Lower bounds from smaller clusters, for charges (+2, −1, −1, −1) of masses (1, 1, 1, 1)

Four point charges move in continuous three-dimensional space, with H = Σ pᵢ²/2mᵢ + Σᵢ<ⱼ qᵢqⱼ/rᵢⱼ and ħ = 1. Particles 1 to 4 have charges +2, −1, −1, −1 and masses 1, 1, 1, 1. E is the bottom of the spectrum, at zero total momentum. No exclusion principle is imposed, as if identical particles were bosons or all had different internal states. Labels such as 12 name groups of particles. Bound E by splitting H.

Bounds are rounded outwards (lower ones down, upper ones up). Gaps, and percentages of them, come from the printed numbers.

If H is split into pieces, E is at least the sum of their ground energies. An attraction −g/r with kinetic energy νk²/2, where the momentum k is conjugate to the separation, has the ground energy −g²/(2ν). An isolated pair has ν = 1/mᵢ + 1/mⱼ:
attracting pairs | g | ν | energy alone
12, 13, 14 | 2 | 2 | −1

Drop the repulsions (23, 24, 34) and divide each particle's kinetic energy equally among its attractions. Rounded down, the pairs get ν₁₂ = ν₁₃ = ν₁₄ = 4/3, so E ≥ −½[3 × 4/(4/3)] = −4.5000. Tuning the shares was found to gain under 1%.

At zero total momentum p₁ can be eliminated, and any combination Σcₙpₙ with cⱼ − cᵢ = 1 (and c₁ = 0) is conjugate to the separation of i and j. A semidefinite program picks
k₁₂ = p₂ + 0.25p₃ + 0.25p₄, ν₁₂ = 1.777
k₁₃ = 0.25p₂ + p₃ + 0.25p₄, ν₁₃ = 1.777
k₁₄ = 0.25p₂ + 0.25p₃ + p₄, ν₁₄ = 1.777
To three decimals, Σνk² is 1.999p₂² + 1.999p₃² + 1.999p₄² + 1.999p₂·p₃ + 1.999p₂·p₄ + 1.999p₃·p₄, and twice the kinetic energy is 2p₂² + 2p₃² + 2p₄² + 2p₂·p₃ + 2p₂·p₄ + 2p₃·p₄. Unrounded, the latter minus the former is positive semidefinite. So E ≥ −½[3 × 4/1.777] ≥ −3.3765.

A triple can also keep part of a repulsion. Each takes a positive part of the kinetic form, which fixes its three ν (rounded here, with their shares of the isolated values; the rest of each is spent in triples that lack that pair). Its energy is at least inf (hφ)/φ for its Hamiltonian h and any φ > 0 (Barta). Here log φ is a polynomial of 255 terms in compactified distances, and Bernstein expansions verify the infimum. With optimized shares:
123 (and likewise 124, 134): potential −1/r₁₂ − 1/r₁₃ + 1/r₂₃, with ν₁₂ = 0.9858 (49%), ν₁₃ = 0.9858 (49%), ν₂₃ = 0.5884 (29%). Its pair 12 alone would have −0.5072, and the triple is above −0.54081.
So E ≥ −3 × 0.54081 ≥ −1.6225.

From above, 200 correlated Gaussians give E ≤ −1.5377, in ball arithmetic. Relative to that energy:
pieces | E ≥ | gap | seconds
pairs, equal shares | −4.5000 | 193% | –
pairs, mixed momenta | −3.3765 | 120% | 0.02
triples | −1.6225 | 5.5% | 25
Thus −1.6225 ≤ E ≤ −1.5377, from the row for triples. Triples close 95% of the gap that pairs leave.

The rest is uncertified. The triples' own trial energies add up to −1.6138, so up to about 10% of their gap comes from bounding them, and the rest from the splitting. With the repulsions dropped, the best triples would give about −3.34. In the Gaussian state the repulsion is 1.17 (23, 24, 34), or 64% of the pairs' gap of 1.8388.

The relaxations' optimal ⟨1/r⟩, beside the Gaussian state's:
pairs | coupling | pairs' optimum | triples' optimum | Gaussians
12, 13, 14 | −2 | 1.13 | 0.71 | 0.707
23, 24, 34 | +1 | dropped | 0.34 | 0.389